Bazley against Temple for masses 3/2, 1 and 20 and charges −3/4, −1 and 10

In the 3D continuum (ħ = 1), three particles with masses 3/2, 1 and 20 and charges −3/4, −1 and 10 have
H = p₁²/3 + p₂²/2 + p₃²/40 + 3/(4r₁₂) − 15/(2r₁₃) − 10/r₂₃.
E is the bottom of the spectrum at zero total momentum.

Final and intermediate bounds are rounded outwards (lower ones down, upper ones up), with the masses around a fixed centre rounded up. Gaps come from the printed bounds.

1. Bazley's projection. Since p₃² = (p₁ + p₂)² = p₁²/10 − p₂²/9 + (10/9)(0.9p₁ + p₂)², the kinetic energy is at least that of masses 1.49 and 1.01 around a fixed centre. Without 3/(4r₁₂) the ground state is exp(−11.175r₁₃ − 10.1r₂₃), at −1341/32 − 101/2 = −2957/32, and the next level is 4023/128 higher. That alone gives E ≥ −92.407. The bare ground state has ⟨r₁₂⟩ = 3/22.35 + 3/20.2 − (3·11.175² + 7·11.175·10.1 + 3·10.1²)/(2·21.275³) ≤ 0.2064, so by Cauchy–Schwarz 3/(4r₁₂) is at least (3/4)/0.2064 times its projector. That lifts this one state and leaves the next level where it is.
E ≥ −2957/32 + min((3/4)/0.2064, 4023/128) ≥ −88.773. It also shows that H's second level is at least −60.977.

2. Unscreened exponents. For ψ = exp(−10.5r₁₃ − 9.52r₂₃),
Hψ/ψ = −87.08721 + 0.025/r₁₃ − 0.004/r₂₃ + 3/(4r₁₂) − 4.998·cos θ, with θ the angle at 3.
1/r₁₃ has mean and standard deviation 10.5, and 1/r₂₃ has 9.52; cos θ has mean 0 and variance 1/3. These are independent. Particle 2's cloud has the potential 1/r − (9.52 + 1/r)e^(−19.04r), and ⟨1/r₁₂²⟩ = ∫k dk/((1 + k²/441)(1 + k²/362.5216))².
⟨1/r₁₂⟩ = 10.5·9.52·(10.5² + 3·10.5·9.52 + 9.52²)/20.02³ ≈ 6.23827
⟨1/r₁₂²⟩ = 2·99.96²·200.8804/19.6196² − 8·99.96⁴·ln(10.5/9.52)/19.6196³ ≈ 66.4484, so Var(1/r₁₂) ≈ 27.532
⟨1/(r₁₂r₁₃)⟩ = 10.5²·9.52·29.54/20.02² ≈ 77.3567, so their covariance is about 11.855
⟨1/(r₁₂r₂₃)⟩ = 9.52²·10.5·30.52/20.02² ≈ 72.4635, so their covariance is about 13.075
⟨cos θ/r₁₂⟩ = 99.96²/20.02³ ≈ 1.2453
H's mean is −87.08721 + 0.025·10.5 − 0.004·9.52 + (3/4)·6.23827, between −82.185 and −82.184, so E ≤ −82.184. Its variance, about (0.025·10.5)² + (0.004·9.52)² + 4.998²/3 + (9/16)·27.532 + 0.0375·11.855 − 0.006·13.075 − 7.497·1.2453, is at most 14.92.
Temple's inequality, mean − variance/(second level − mean), gives E ≥ −82.185 − 14.92/(82.184 − 60.977) ≥ −82.889.

3. Screened exponents. For ψ = exp(−10.2r₁₃ − 9.3r₂₃),
Hψ/ψ = −82.68825 − 0.19/r₁₃ − 0.235/r₂₃ + 3/(4r₁₂) − 4.743·cos θ.
1/r₁₃ has mean and standard deviation 10.2, and 1/r₂₃ has 9.3.
⟨1/r₁₂⟩ = 10.2·9.3·(10.2² + 3·10.2·9.3 + 9.3²)/19.5³ ≈ 6.07818
⟨1/r₁₂²⟩ = 2·94.86²·190.53/17.55² − 8·94.86⁴·ln(10.2/9.3)/17.55³ ≈ 63.0784, so Var(1/r₁₂) ≈ 26.134
⟨1/(r₁₂r₁₃)⟩ = 10.2²·9.3·28.8/19.5² ≈ 73.2836, so their covariance is about 11.286
⟨1/(r₁₂r₂₃)⟩ = 9.3²·10.2·29.7/19.5² ≈ 68.9054, so their covariance is about 12.378
⟨cos θ/r₁₂⟩ = 94.86²/19.5³ ≈ 1.2136
H's mean is −82.68825 − 0.19·10.2 − 0.235·9.3 + (3/4)·6.07818, between −82.254 and −82.253, so E ≤ −82.253. Its variance, about (0.19·10.2)² + (0.235·9.3)² + 4.743²/3 + (9/16)·26.134 − 0.285·11.286 − 0.3525·12.378 − 7.1145·1.2136, is at most 14.52.
Temple's inequality gives E ≥ −82.254 − 14.52/(82.253 − 60.977) ≥ −82.937.

4. Retuned exponents, aimed at Temple's bound. For ψ = exp(−10.4r₁₃ − 9.4r₂₃),
Hψ/ψ = −255439/3000 − 7/(150r₁₃) − 0.13/r₂₃ + 3/(4r₁₂) − 4.888·cos θ.
1/r₁₃ has mean and standard deviation 10.4, and 1/r₂₃ has 9.4.
⟨1/r₁₂⟩ = 10.4·9.4·(10.4² + 3·10.4·9.4 + 9.4²)/19.8³ ≈ 6.16857
⟨1/r₁₂²⟩ = 2·97.76²·196.52/19.8² − 8·97.76⁴·ln(10.4/9.4)/19.8³ ≈ 64.9739, so Var(1/r₁₂) ≈ 26.923
⟨1/(r₁₂r₁₃)⟩ = 10.4²·9.4·29.2/19.8² ≈ 75.7263, so their covariance is about 11.573
⟨1/(r₁₂r₂₃)⟩ = 9.4²·10.4·30.2/19.8² ≈ 70.7890, so their covariance is about 12.804
⟨cos θ/r₁₂⟩ = 97.76²/19.8³ ≈ 1.2312
H's mean is −255439/3000 − (7/150)·10.4 − 0.13·9.4 + (3/4)·6.16857, between −82.228 and −82.227, so E ≤ −82.227. Its variance, about ((7/150)·10.4)² + (0.13·9.4)² + 4.888²/3 + (9/16)·26.923 − 0.07·11.573 − 0.195·12.804 − 7.332·1.2312, is at most 12.51.
Temple's inequality gives E ≥ −82.228 − 12.51/(82.227 − 60.977) ≥ −82.817.

Result: −82.817 ≤ E ≤ −82.253. Relative to the trial state's total binding, 82.253, the gaps are 12.3% (no repulsion), 7.9% (Bazley), 0.77% (Temple, unscreened exponents), 0.83% (Temple, screened exponents) and 0.69% (Temple, retuned exponents). A large basis gives −82.292 (uncertified), 0.525 above the lower bound and 0.039 below the upper. By Eckart's inequality, the ground state's weight in exp(−10.2r₁₃ − 9.3r₂₃) is at least (82.253 − 60.977)/(82.817 − 60.977) ≥ 0.974.

Second case. Three particles with masses 3/2, 1 and 20 and charges −3/2, −1 and 10 have
H = p₁²/3 + p₂²/2 + p₃²/40 + 3/(2r₁₂) − 15/r₁₃ − 10/r₂₃.

1. Bazley's projection. Since p₃² = (p₁ + p₂)² = p₁²/2 − p₂² + 2((1/2)p₁ + p₂)², the kinetic energy is at least that of masses 1.45 and 1.06 around a fixed centre. Without 3/(2r₁₂) the ground state is exp(−87r₁₃/4 − 10.6r₂₃), at −1305/8 − 53 = −1729/8, and the next level is 159/4 higher. That alone gives E ≥ −216.13. The bare ground state has ⟨r₁₂⟩ = 3/(87/2) + 3/21.2 − (3·(87/4)² + 7·(87/4)·10.6 + 3·10.6²)/(2·32.35³) ≤ 0.1608, so by Cauchy–Schwarz 3/(2r₁₂) is at least (3/2)/0.1608 times its projector.
E ≥ −1729/8 + min((3/2)/0.1608, 159/4) ≥ −206.80. It also shows that H's second level is at least −176.38.

2. Unscreened exponents. For ψ = exp(−20.9r₁₃ − 9.52r₂₃),
Hψ/ψ = −61231363/300000 − 13/(600r₁₃) − 0.004/r₂₃ + 3/(2r₁₂) − 9.9484·cos θ, with θ the angle at 3.
1/r₁₃ has mean and standard deviation 20.9, and 1/r₂₃ has 9.52; cos θ has mean 0 and variance 1/3. These are independent. Particle 2's cloud has the potential 1/r − (9.52 + 1/r)e^(−19.04r), and ⟨1/r₁₂²⟩ = ∫k dk/((1 + k²/1747.24)(1 + k²/362.5216))².
⟨1/r₁₂⟩ = 20.9·9.52·(20.9² + 3·20.9·9.52 + 9.52²)/30.42³ ≈ 7.947032
⟨1/r₁₂²⟩ = 2·198.968²·527.4404/346.1796² − 8·198.968⁴·ln(20.9/9.52)/346.1796³ ≈ 110.8218, so Var(1/r₁₂) ≈ 47.666
⟨1/(r₁₂r₁₃)⟩ = 20.9²·9.52·39.94/30.42² ≈ 179.4813, so their covariance is about 13.388
⟨1/(r₁₂r₂₃)⟩ = 9.52²·20.9·51.32/30.42² ≈ 105.0482, so their covariance is about 29.392
⟨cos θ/r₁₂⟩ = 198.968²/30.42³ ≈ 1.4063
H's mean is −61231363/300000 − (13/600)·20.9 − 0.004·9.52 + (3/2)·7.947032, between −192.68 and −192.67, so E ≤ −192.67. Its variance, about ((13/600)·20.9)² + (0.004·9.52)² + 9.9484²/3 + (9/4)·47.666 − 0.065·13.388 − 0.012·29.392 − 29.8452·1.4063, is at most 97.26.
Temple's inequality, mean − variance/(second level − mean), gives E ≥ −192.68 − 97.26/(192.67 − 176.38) ≥ −198.66.

3. Screened exponents. For ψ = exp(−20.8r₁₃ − 8.6r₂₃),
Hψ/ψ = −23263/120 − 7/(75r₁₃) − 0.97/r₂₃ + 3/(2r₁₂) − 8.944·cos θ.
1/r₁₃ has mean and standard deviation 20.8, and 1/r₂₃ has 8.6.
⟨1/r₁₂⟩ = 20.8·8.6·(20.8² + 3·20.8·8.6 + 8.6²)/29.4³ ≈ 7.343516
⟨1/r₁₂²⟩ = 2·178.88²·506.6/358.68² − 8·178.88⁴·ln(20.8/8.6)/358.68³ ≈ 95.22965, so Var(1/r₁₂) ≈ 41.3024
⟨1/(r₁₂r₁₃)⟩ = 20.8²·8.6·38/29.4² ≈ 163.5739, so their covariance is about 10.8288
⟨1/(r₁₂r₂₃)⟩ = 8.6²·20.8·50.2/29.4² ≈ 89.34480, so their covariance is about 26.1906
⟨cos θ/r₁₂⟩ = 178.88²/29.4³ ≈ 1.25916
H's mean is −23263/120 − (7/75)·20.8 − 0.97·8.6 + (3/2)·7.343516, between −193.13 and −193.12, so E ≤ −193.12. Its variance, about ((7/75)·20.8)² + (0.97·8.6)² + 8.944²/3 + (9/4)·41.3024 − 0.28·10.8288 − 2.91·26.1906 − 26.832·1.25916, is at most 79.93.
Temple's inequality gives E ≥ −193.13 − 79.93/(193.12 − 176.38) ≥ −197.91.

4. Retuned exponents, aimed at Temple's bound. For ψ = exp(−20.9r₁₃ − 9r₂₃),
Hψ/ψ = −2388583/12000 − 13/(600r₁₃) − 0.55/r₂₃ + 3/(2r₁₂) − 9.405·cos θ.
1/r₁₃ has mean and standard deviation 20.9, and 1/r₂₃ has 9.
⟨1/r₁₂⟩ = 20.9·9·(20.9² + 3·20.9·9 + 9²)/29.9³ ≈ 7.61459
⟨1/r₁₂²⟩ = 2·188.1²·517.81/355.81² − 8·188.1⁴·ln(20.9/9)/355.81³ ≈ 102.113, so Var(1/r₁₂) ≈ 44.131
⟨1/(r₁₂r₁₃)⟩ = 20.9²·9·38.9/29.9² ≈ 171.058, so their covariance is about 11.913
⟨1/(r₁₂r₂₃)⟩ = 9²·20.9·50.8/29.9² ≈ 96.1950, so their covariance is about 27.664
⟨cos θ/r₁₂⟩ = 188.1²/29.9³ ≈ 1.3236
H's mean is −2388583/12000 − (13/600)·20.9 − 0.55·9 + (3/2)·7.61459, between −193.03 and −193.02, so E ≤ −193.02. Its variance, about ((13/600)·20.9)² + (0.55·9)² + 9.405²/3 + (9/4)·44.131 − 0.065·11.913 − 1.65·27.664 − 28.215·1.3236, is at most 69.73.
Temple's inequality gives E ≥ −193.03 − 69.73/(193.02 − 176.38) ≥ −197.23.

Result: −197.23 ≤ E ≤ −193.12. Relative to the trial state's total binding, 193.12, the gaps are 11.9% (no repulsion), 7.1% (Bazley), 2.9% (Temple, unscreened exponents), 2.5% (Temple, screened exponents) and 2.1% (Temple, retuned exponents). A large basis gives −193.21 (uncertified). By Eckart's inequality, the ground state's weight in exp(−20.8r₁₃ − 8.6r₂₃) is at least (193.12 − 176.38)/(197.23 − 176.38) ≥ 0.80.